The one-dimensional soft-Coulomb model of [H–Li–H]²⁺

Three electrons on a continuous line repel by w(r) = 1/√(r² + 2.25), in atomic units. Fixed nuclei of charges 1, 3 and 1 at x = −2, 0 and 2 attract each with v(x) = −1/√((x + 2)² + 2.25) − 3/√(x² + 2.25) − 1/√((x − 2)² + 2.25). E is the lowest quartet, and E′ the second quartet. Nuclear repulsion is not included.

Bounds, including those on v, orbital energies and Onsager's cost, are rounded outwards (lower ones down, upper ones up). Gaps and the percentage recovered come from the printed numbers.

Cutting the line at ±15 with Neumann conditions can only lower E, and v ≥ −0.335 outside. With one, two or three electrons out there, their repulsion dropped and the rest bounded as below, the energy is at least −3.964 − 0.335 = −4.299, −2.455 − 2 × 0.335 = −3.125 or −3 × 0.335 = −1.005. So a lower bound for |x| < 15 holds on the whole line, up to −4.299.

At the nuclei, v(0) = −1/√6.25 − 2 − 1/√6.25 = −2.800 and v(2) = −1/√18.25 − 3/√6.25 − 2/3 = −2.101. Inside the cuts, orbitals 1 to 7 have energies of at least −2.455, −1.893, −1.475, −1.125, −0.872, −0.690, −0.556. Dropping w gives E ≥ −2.455 − 1.893 − 1.475 = −5.823.

Onsager: w is positive definite, so the three electrons with countercharges 0.9, 0.9 and 0.9 at −2, 0 and 2 have energy ≥ 0, self-terms included. In place of their repulsion, v becomes −0.1/√((x + 2)² + 2.25) − 2.1/√(x² + 2.25) − 0.1/√((x − 2)² + 2.25), at a cost of ½(3 + 0.9² + 0.9² + 0.9²)w(0) + 1.62w(2) + 0.81w(4) ≤ 2.648. The new levels inside the cuts give E ≥ −1.180 − 0.729 − 0.482 − 2.648 = −5.039, recovering 76% of w's effect (about 1.03).

A preliminary trial state gives E ≤ −4.79. Bazley's inequality w ≥ P[P(w + c)⁻¹P]⁻¹P − c holds for any projection P and shift c > 0. If P keeps the orbital products with energy under the cutoff −4.79 + 3c, all others stay at or above −4.79, and a finite matrix gives the bound. Projected singly, the pairs in the orbitals (1,2,3), even or odd under exchange, would trade means for harmonic means:
pair | number | ⟨w⟩ | 1/⟨1/(w + 0.02)⟩ − 0.02
(1,2) odd | 1 | 0.458 − 0.064 ≈ 0.394 | 0.367
(1,3) odd | 1 | 0.387 − 0.020 ≈ 0.367 | 0.338
(2,3) odd | 1 | 0.390 − 0.081 ≈ 0.309 | 0.264
First order is about −5.823 + 0.394 + 0.367 + 0.309 ≈ −4.753. The cutoff −4.73 keeps nine quartets and gives −4.813. The best trial state's main configurations in the first eight orbitals have these uncertified weights.
orbitals | energy | in that matrix's lowest state | in the best trial state
(1,2,3) | −2.455 − 1.893 − 1.475 = −5.823 | 0.9419 | 0.9295
(1,3,4) | −2.455 − 1.475 − 1.125 = −5.055 | 0.0287 | 0.0348
(1,2,5) | −2.455 − 1.893 − 0.872 = −5.220 | 0.0289 | 0.0341
(1,2,7) | −2.455 − 1.893 − 0.556 = −4.904 | 0.0005 | 0.0006
(1,3,6) | −2.455 − 1.475 − 0.690 = −4.620 | left out | 0.0003
all others | – | under 0.0005 | 0.0007

Rayleigh–Ritz with walls at ±15 gives upper bounds, and gaps are relative to w's effect, 1.03.
c | cutoff | Neumann states | lower | upper | gap | time
0.02 | −4.73 | 9 | −4.813 | −4.795 | 1.7% | 40 ms
0.2 | −4.19 | 24 | −4.8034 | −4.7964 | 0.68% | 40 ms
0.5 | −3.29 | 82 | −4.7983 | −4.7968 | 0.15% | 50 ms
1 | −1.79 | 365 | −4.79734 | −4.79713 | 0.020% | 0.11 s
1.5 | −0.29 | 972 | −4.797227 | −4.797178 | 0.0048% | 0.46 s
With fewer states, Neumann cuts at ±4 give −4.911 inside but only −5.251 outside, and walls there give −4.619. Neumann cuts at ±7 give −4.799 inside and −4.685 outside, and walls there give −4.795. Altogether −4.797227 ≤ E ≤ −4.797178.

The same method encloses the other state.
state | bound without w (inside the cuts) | main orbitals and weight | lower | upper | minus E
second quartet | −5.473 | (1,2,4), 86% | −4.515599 | −4.515558 | [0.281579, 0.281669]

Moving the three nuclei gives:
spacings | nuclear repulsion | that plus E | E′ − E
1, 1 | 6w(1) + w(2) = 3.7282 | [−1.31720, −1.31689] | [0.26275, 0.26330]
1.5, 1.5 | 6w(1.5) + w(3) = 3.1266 | [−1.80472, −1.80445] | [0.27286, 0.27334]
2, 2 | 6w(2) + w(4) = 2.6340823 | [−2.163145, −2.163095] | [0.281579, 0.281669]
2.5, 2.5 | 6w(2.5) + w(5) = 2.2495 | [−2.40326, −2.40309] | [0.28105, 0.28138]
3.5, 3.5 | 6w(3.5) + w(7) = 1.7154 | [−2.64269, −2.64258] | [0.24395, 0.24443]
The total falls at each step outwards.